A particle in a wavy disc with the harmonics 2 and 4

A hard wall follows (0.6ρ cos t, ρ sin t), with ρ = 1 − 0.1 cos 2t − 0.1 cos 4t. Bound the lowest eigenvalue λ of the continuum −∇² inside.

Bounds, including those on the sums u and v, are rounded outwards (lower ones down, upper ones up). Percentages come from the printed bounds.

The area is 0.606π, so Faber–Krahn gives λ ≥ 9.543. In polar coordinates, these two sums solve −∇²ψ = k²ψ exactly, for k = 3.44 and 3.64:

u = J₀(3.44r) − 1.3 J₂(3.44r) cos 2θ − 1.2 J₄(3.44r) cos 4θ − 2.5 J₆(3.44r) cos 6θ
v = J₀(3.64r) − 1.2 J₂(3.64r) cos 2θ − J₄(3.64r) cos 4θ − 2.5 J₆(3.64r) cos 6θ

Along the part of the wall that symmetry doesn't repeat, with each term rounded to four decimals and left out if that gives zero:

t | r, θ | u on the wall | v on the wall
0° | 0.480, 0.0° | 0.4261 − 0.3506 − 0.0202 − 0.0010 = 0.0543 | 0.3707 − 0.3520 − 0.0208 − 0.0014 = −0.0035
7.5° | 0.497, 12.4° | 0.3915 − 0.3359 − 0.0150 − 0.0003 = 0.0403 | 0.3338 − 0.3364 − 0.0154 − 0.0005 = −0.0185
15° | 0.548, 24.1° | 0.2904 − 0.2833 + 0.0036 + 0.0017 = 0.0124 | 0.2269 − 0.2817 + 0.0037 + 0.0024 = −0.0487
22.5° | 0.626, 34.6° | 0.1365 − 0.1777 + 0.0397 + 0.0040 = 0.0025 | 0.0672 − 0.1744 + 0.0403 + 0.0056 = −0.0613
30° | 0.721, 43.9° | −0.0387 − 0.0222 + 0.0860 + 0.0012 = 0.0263 | −0.1084 − 0.0213 + 0.0864 + 0.0016 = −0.0417
37.5° | 0.820, 52.0° | −0.1931 + 0.1502 + 0.1157 − 0.0136 = 0.0592 | −0.2545 + 0.1406 + 0.1148 − 0.0185 = −0.0176
45° | 0.907, 59.0° | −0.2981 + 0.2972 + 0.0992 − 0.0349 = 0.0634 | −0.3447 + 0.2699 + 0.0972 − 0.0469 = −0.0245
52.5° | 0.972, 65.3° | −0.3533 + 0.4014 + 0.0335 − 0.0427 = 0.0389 | −0.3849 + 0.3541 + 0.0324 − 0.0570 = −0.0554
60° | 1.008, 70.9° | −0.3755 + 0.4724 − 0.0562 − 0.0253 = 0.0154 | −0.3974 + 0.4088 − 0.0541 − 0.0336 = −0.0763
67.5° | 1.019, 76.0° | −0.3810 + 0.5259 − 0.1384 + 0.0070 = 0.0135 | −0.3998 + 0.4522 − 0.1330 + 0.0093 = −0.0713
75° | 1.014, 80.9° | −0.3785 + 0.5679 − 0.1954 + 0.0360 = 0.0300 | −0.3988 + 0.4898 − 0.1880 + 0.0479 = −0.0491
82.5° | 1.004, 85.5° | −0.3736 + 0.5956 − 0.2254 + 0.0530 = 0.0496 | −0.3965 + 0.5165 − 0.2172 + 0.0705 = −0.0267
90° | 1.000, 90.0° | −0.3711 + 0.6053 − 0.2343 + 0.0582 = 0.0581 | −0.3953 + 0.5262 − 0.2260 + 0.0774 = −0.0177

A fine grid with a bound on the second derivative proves u ≥ 0.0016 and v ≤ −0.0033 on the whole wall. As v(0) = 1, a nodal domain of v lies inside, so λ ≤ 3.64² = 13.2496. If u were negative somewhere inside, that nodal domain would have the level 3.44², and so by Faber–Krahn an area of at least 0.4887π. For r ≤ 0.35, |Jₘ(x)| ≤ (x/2)ᵐ/m! gives u ≥ J₀(1.204) − 0.243 > 0. The remaining area 0.4835π is too small. So u is positive, and by Barta λ ≥ 3.44² = 11.8336. Linear programs for the coefficients, which must leave a margin for the gaps in the grid, give:

highest order | lower | upper | gap/upper | time
0 | 5.56 | none found | – | 0.2 s
2 | 10.7 | 14.8 | 28% | 0.4 s
4 | 11.8 | 13.3 | 11% | 0.4 s
8 | 12.21 | 12.73 | 4.1% | 0.5 s
14 | 12.37 | 12.56 | 1.5% | 0.8 s
22 | 12.40 | 12.52 | 0.96% | 1.1 s
34 | 12.40 | 12.52 | 0.96% | 1.6 s

The best lower bound, 12.40, beats Faber–Krahn by 30%.